Is there a complete gap above band 4 of a tetragonal lattice with space group P4̄b2?

An atom in the infinite continuum has H = −∇² + V with

V = 2 cos z + 0.6 (cos 2x sin z − cos 2y sin z) + (sin 2x sin y − sin x sin 2y).

The coordinates are the phases bᵢ·r of the cell's reciprocal basis, so ∇² = ∂x² + ∂y² + 0.75∂z², with energies in units of ħ²b₁²/2m. Reciprocal vectors G = (h, j, l) have integer entries, and |G|² = h² + j² + 0.75l². Bound Δ = min E₅(k) − max E₄(k), over the whole Brillouin zone of the primitive cell.

Bounds are rounded outwards (lower ones down, upper ones up), and squared distances are rounded up. Percentages and bounds on Δ come from the printed numbers, unless marked “before rounding” or “by slope”.

Term by term V ≥ −(2×1 + 0.6×2 + 1×2) = −5.2, and subdividing the cell proves V ≥ v = −3.54.

Symmetry and time reversal leave 1/16 of the zone, a polyhedron with corners Γ = (0, 0, 0), Z = (0, 0, 1/2), X = (1/2, 0, 0), R = (1/2, 0, 1/2), M = (1/2, 1/2, 0) and A = (1/2, 1/2, 1/2), where |k|² ≤ 11/16. Plane waves up to a cutoff give upper bounds. On the rest H(k) ≥ d(G) = (|G| − |k|max)² − 3.54. If every d exceeds 0.7, subtracting Σ V|G⟩⟨G|V/(d − 0.7) over them (Schur) gives a lower matrix, whose levels below 0.7 are lower bounds at every k. Where a coarse search puts the edges, the two matrices give:

G² up to | waves | least d | E₄ at R | E₅ at Γ
3 | 29 | (√4 − 0.829)² − 3.54 ≈ −2.2 | ≤ −0.0447, no lower bound | ≤ −0.1041, no lower bound
5.75 | 81 | (√6.75 − 0.829)² − 3.54 ≈ −0.4 | ≤ −0.2783, no lower bound | ≤ −0.2075, no lower bound
9.75 | 147 | (√10 − 0.829)² − 3.54 ≈ 1.9 | [−0.4131, −0.3171] | [−0.3233, −0.2160]
14.75 | 277 | (√15.75 − 0.829)² − 3.54 ≈ 6.3 | [−0.3424, −0.3389] | [−0.23234, −0.23194]
20 | 455 | (√20.75 − 0.829)² − 3.54 ≈ 10.3 | [−0.34085, −0.34056] | [−0.232135, −0.232069]

With 455 waves, the symmetry points and corners show that Δ ≤ −0.232 + 0.3409 = 0.1089:

k | levels for V = 0 | lower bands, roughly | E₄ | E₅
Γ | 0, 3/4 (×2), 1 (×4) | −1.305, −0.471, −0.433 | [−0.4332, −0.4329] | [−0.2322, −0.2320]
Z | 3/16 (×2), 19/16 (×8) | −1.303, −0.469, −0.431 | [−0.4317, −0.4314] | [−0.2308, −0.2306]
X | 1/4 (×2), 1 (×4) | −1.069, −1.069, −0.342 | [−0.3424, −0.3420] | [0.1399, 0.1402]
R | 7/16 (×4), 23/16 (×8) | −1.067, −1.067, −0.341 | [−0.3409, −0.3405] | [0.1409, 0.1412]
M | 1/2 (×4), 5/4 (×8) | −0.863, −0.863, −0.811 | [−0.8107, −0.8104] | [0.5746, 0.5752]
A | 11/16 (×8) | −0.862, −0.862, −0.809 | [−0.8092, −0.8088] | [0.5446, 0.5452]

In between, use that H(k) − |k|² is affine in k. Cut the domain into eight cells and freeze the four lowest states of each centre. Their top Ritz value is at least E₄ and convex in k, so the corners prove E₄ ≤ −0.1172:

corners (worst 6 cells) | top Ritz value there
Γ, Z, R, (1/4, 1/4, 1/4) | −0.2611, −0.3061, −0.1684, −0.1172
(1/4, 1/4, 1/4), X, M, A | −0.3003, −0.1432, −0.7695, −0.7203
(1/4, 1/4, 1/4), X, R, A | −0.3263, −0.1438, −0.1884, −0.6933
(1/4, 1/4, 1/4), Z, R, (1/4, 1/4, 1/2) | −0.2520, −0.1593, −0.1948, −0.2750
Γ, X, (1/4, 1/4, 0), (1/4, 1/4, 1/4) | −0.1608, −0.1964, −0.2766, −0.2527
(1/4, 1/4, 1/4), (1/4, 1/4, 1/2), R, A | −0.3055, −0.3285, −0.1737, −0.7426

For E₅, cut the domain afresh, and in each cell add to the lower matrix a large multiple of the projector on the centre's four lowest states. That has rank four, so the least eigenvalue μ is still at most E₅. For any point c, μ − |k − c|² is concave in k, so its least value at the corners bounds the whole cell. With rounded entries this gives E₅ ≥ −0.3160:

corners (worst 6 cells) | μ there | c | squared distance to c | least difference
Γ, X, M, A | −0.3160, −0.0049, 0.5411, 0.4231 | Γ | 0, 0.2500, 0.5000, 0.6875 | −0.3160
Γ, X, (1/4, 0, 1/4), (1/4, 1/4, 1/4) | −0.3133, 0.0516, 0.0091, 0.1106 | Γ | 0, 0.2500, 0.1094, 0.1719 | −0.3133
(1/4, 0, 1/4), Z, R, (1/4, 1/4, 1/4) | 0.0091, −0.3119, 0.0527, 0.1105 | Z | 0.1094, 0, 0.2500, 0.1719 | −0.3119
(1/4, 1/4, 1/4), Z, R, A | 0.2139, −0.3111, 0.0084, 0.4844 | Z | 0.1719, 0, 0.2500, 0.5000 | −0.3111
Γ, (0, 0, 1/4), (1/4, 0, 1/4), (1/4, 1/4, 1/4) | −0.2891, −0.2882, −0.0070, 0.1037 | (0, 0, 0.12) | 0.0108, 0.0127, 0.0752, 0.1377 | −0.3009
(0, 0, 1/4), Z, (1/4, 0, 1/4), (1/4, 1/4, 1/4) | −0.2882, −0.2877, −0.0070, 0.1036 | (0, 0, 0.37) | 0.0108, 0.0127, 0.0733, 0.1358 | −0.3004

Conversely, E₄ ≥ −0.2848 at (11/64, 5/32, 31/64), found by the bisection below, and E₅ ≤ −0.232069 at Γ, so Δ ≤ 0.052731. The slack is the distance to that, as a share of its size. Now bisect the worst cell repeatedly, each half keeping its parent's bound if that is better. Here the corner values and distances aren't rounded. For comparison, the last column uses only that √(E + 3.54) has slope at most 1 in k, with at least as many cells.

cells | max E₄ ≤ | min E₅ ≥ | Δ ≥ | slack | time | Δ ≥, by slope
3 + 3 | 0.3507 | −0.3559 | −0.7066 | 1440% | 1.8 s | −3.0564
8 + 8 | −0.1172 | −0.3160 | −0.1988 | 477% | 6.3 s | −2.1792
40 + 40 | −0.2109 | −0.2763 | −0.0654 | 224% | 48 s | −1.1033
200 + 200 | −0.2720 | −0.2364 | 0.0356 | 32% | 240 s | −0.5112
800 + 800 | −0.2832 | −0.2322 | 0.0510 | 3.3% | 870 s | −0.2350

So 0.0510 ≤ Δ ≤ 0.052731, and the gap is complete. Before rounding, the cutoff's uncertainty in the two levels behind the upper bound makes up 18% of this interval. The cells that could still hold the edges are too spread out to locate them. The symmetry points and corners alone overestimate Δ by at least −0.2322 + 0.3405 − 0.05274 = 0.05556.

The same proof at other depths gives:

V scaled by | max E₄ | min E₅ | Δ
0.25 | [1.0132, 1.0145] | [0.6596, 0.6653] | [−0.3549, −0.3479]
0.5 | [0.6845, 0.7058] | [0.4895, 0.4918] | [−0.2163, −0.1927]
0.75 | [0.2342, 0.2541] | [0.1617, 0.1675] | [−0.0924, −0.0667]
1 | [−0.2848, −0.2832] | [−0.2322, −0.232069] | [0.0510, 0.052731]

The gap opens between 0.75 and 1 times this depth.